A quantum dot of eleven unit cubes in three layers

Layer 1:
· A · · ·
· B · · ·
· C · · ·

Layer 2:
· · · · ·
· D E · ·
F G H · ·

Layer 3:
· · · · ·
· · I J K
· · · · ·

Layers are stacked along z, with x to the right and y up the page. Bound the lowest eigenvalue λ of the continuum −∇² in the union of A to K, with ψ = 0 on its surface. How is the kinetic energy shared between the directions?

Bounds, including the ranges in percent, are rounded outwards (lower ones down, upper ones up). Gaps and those ranges come from the printed bounds.

Enlarging the dot lowers λ, so the enclosing 5×3×3 box gives λ ≥ π²(1/25 + 1/9 + 1/9) ≥ 2.588. The ball of the same volume 11, with a radius just under 1.3797, lies lower too (Faber–Krahn), so λ ≥ π²/1.3797² ≥ 5.184. Along a wall-to-wall chord of length ℓ, the kinetic energy is at least π²/ℓ² per unit probability. Summed over the axis-parallel chords through a point, 1/ℓ² is 1/9 + 1/4 + 1/4 = 11/18 in G; 1/4 + 1/4 + 1/4 = 3/4 in D and E; 1/9 + 1/4 + 1 = 49/36 in B, C, H and I; 1/9 + 1 + 1 = 19/9 in A, F, J and K. So λ ≥ 11π²/18 ≥ 6.031.

A plane section, which costs at least its own lowest level (certified separately), can replace two of the chords. Each cube then pays for its section and for the chord normal to it.

normal | sections and their lower bounds | a cheapest cube | λ ≥
x | ABCDG 4.69; EHI 9.58; F, J, K 19.73 | G: 4.69 + π²/9 | 5.78
y | BDEIJK 8.09; CFGH 8.10; A 19.73 | B: 8.09 + π²/9 | 9.18
z | DEFGH 4.69; ABC, IJK 10.96 | D: 4.69 + π²/4 | 7.15

The inscribed 1×2×2 box BCDG gives λ ≤ 3π²/2 ≤ 14.81. A better trial state mixes the normalized ground states of four boxes, each extended by zero: u₁ on BCDG (1×2×2, level 14.81), u₂ on DEGH (2×2×1, level 14.81), u₃ on FGH (3×1×1, level 20.84) and u₄ on EI (1×1×2, level 22.21). Where they overlap, (∫uᵢuⱼ, ∫∇uᵢ·∇uⱼ) is (0.360, 2.67) for u₁u₂; (0.258, 1.56) for u₁u₃; (0.486, 6.54) for u₂u₃; (0.216, 1.61) for u₂u₄. These are rounded to the safe side, and ψ = 10u₁ + 9u₂ + 2u₃ + u₄ has ∫ψ² ≥ 282.504 and ∫|∇ψ|² ≤ 3593.6, so λ ≤ 12.73.

Hersch's method gives each shared face its own number p, and adds p∫ψ² over that face to the energy on one side and −p∫ψ² on the other, which changes nothing in total. Each cube then separates into intervals with these Robin coefficients at their ends (∞ at walls), and λ is at least the lowest cube's level. The table gives each interval's two coefficients and its ground state, with rounded constants and coordinates measured within the cube, and adds up the exact levels, each rounded down.

cube | x ends: ground state | y | z | level ≥
A | (∞, ∞): sin(πx) | (−3, ∞): sinh(2.98(1−y)) | (∞, ∞): sin(πz) | 9.86 − 8.91 + 9.86 = 10.81
B | (∞, ∞): sin(πx) | (0, 3): cos(1.19y) | (∞, −1.3): sinh(0.978z) | 9.86 + 1.42 − 0.96 = 10.32
C | (∞, ∞): sin(πx) | (∞, 0): sin(πy/2) | (∞, −1.6): sinh(1.43z) | 9.86 + 2.46 − 2.04 = 10.28
D | (∞, 0.7): sin(1.92x) | (−0.2, ∞): sin(1.43(1−y)) | (1.3, ∞): sin(2.12(1−z)) | 3.68 + 2.05 + 4.49 = 10.22
E | (−0.7, ∞): sin(0.921(1−x)) | (0.8, ∞): sin(1.96(1−y)) | (∞, 2.4): sin(2.36z) | 0.84 + 3.83 + 5.58 = 10.25
F | (∞, −3): sinh(2.98x) | (∞, ∞): sin(πy) | (∞, ∞): sin(πz) | −8.91 + 9.86 + 9.86 = 10.81
G | (3, 1): sin(1.63x + 0.50) | (∞, 0.2): sin(1.69y) | (1.6, ∞): sin(2.20(1−z)) | 2.64 + 2.85 + 4.83 = 10.32
H | (−1, ∞): (1−x) | (∞, −0.8): sin(0.759y) | (∞, ∞): sin(πz) | 0.57 + 9.86 = 10.43
I | (∞, 3): sin(2.46x) | (∞, ∞): sin(πy) | (−2.4, ∞): sinh(2.36(1−z)) | 6.03 + 9.86 − 5.56 = 10.33
J | (−3, 3): exp(−3x) | (∞, ∞): sin(πy) | (∞, ∞): sin(πz) | −9.00 + 9.86 + 9.86 = 10.72
K | (−3, ∞): sinh(2.98(1−x)) | (∞, ∞): sin(πy) | (∞, ∞): sin(πz) | −8.91 + 9.86 + 9.86 = 10.81

Hence λ ≥ 10.22, set by D, which beats the planes' 9.18. Subdividing tightens this. Each row below uses the optimal p on its grid for the lower bound, and Rayleigh–Ritz with piecewise triquadratic functions for the upper one. Graded parts grow as 1:3:5 from both ends.

parts per side | numbers p | functions | lower | upper | gap/upper | time
1 | 12 | 25 | 10.31 | 11.86 | 13% | 10 ms
2 equal | 180 | 411 | 10.74 | 11.64 | 7.7% | 50 ms
4 equal | 1776 | 4375 | 11.11 | 11.54 | 3.7% | 0.4 s
4 graded | 1776 | 4375 | 11.22 | 11.51 | 2.5% | 0.4 s
6 graded | 6372 | 16115 | 11.34 | 11.49 | 1.3% | 2.7 s

Let T be the ground state's kinetic energy along one axis. Multiplying that term by t is the same as dividing lengths along the axis by √t, and the new level is at most 11.49 + (t − 1)T.

axis | t | lower | upper | hence
x | 0.64 | 9.48 | 9.69 | T ≤ 5.59
x | 1.44 | 12.76 | 13.09 | T ≥ 2.88
y | 0.64 | 10.25 | 10.55 | T ≤ 3.45
y | 1.44 | 12.33 | 12.63 | T ≥ 1.90
z | 0.64 | 9.37 | 9.59 | T ≤ 5.89
z | 1.44 | 13.00 | 13.33 | T ≥ 3.43

With 11.34 ≤ λ ≤ 11.49, T is 25% to 50% of λ along x (the best trial state has 36.7%), 16% to 31% of λ along y (the best trial state has 22.6%) and 29% to 52% of λ along z (the best trial state has 40.7%).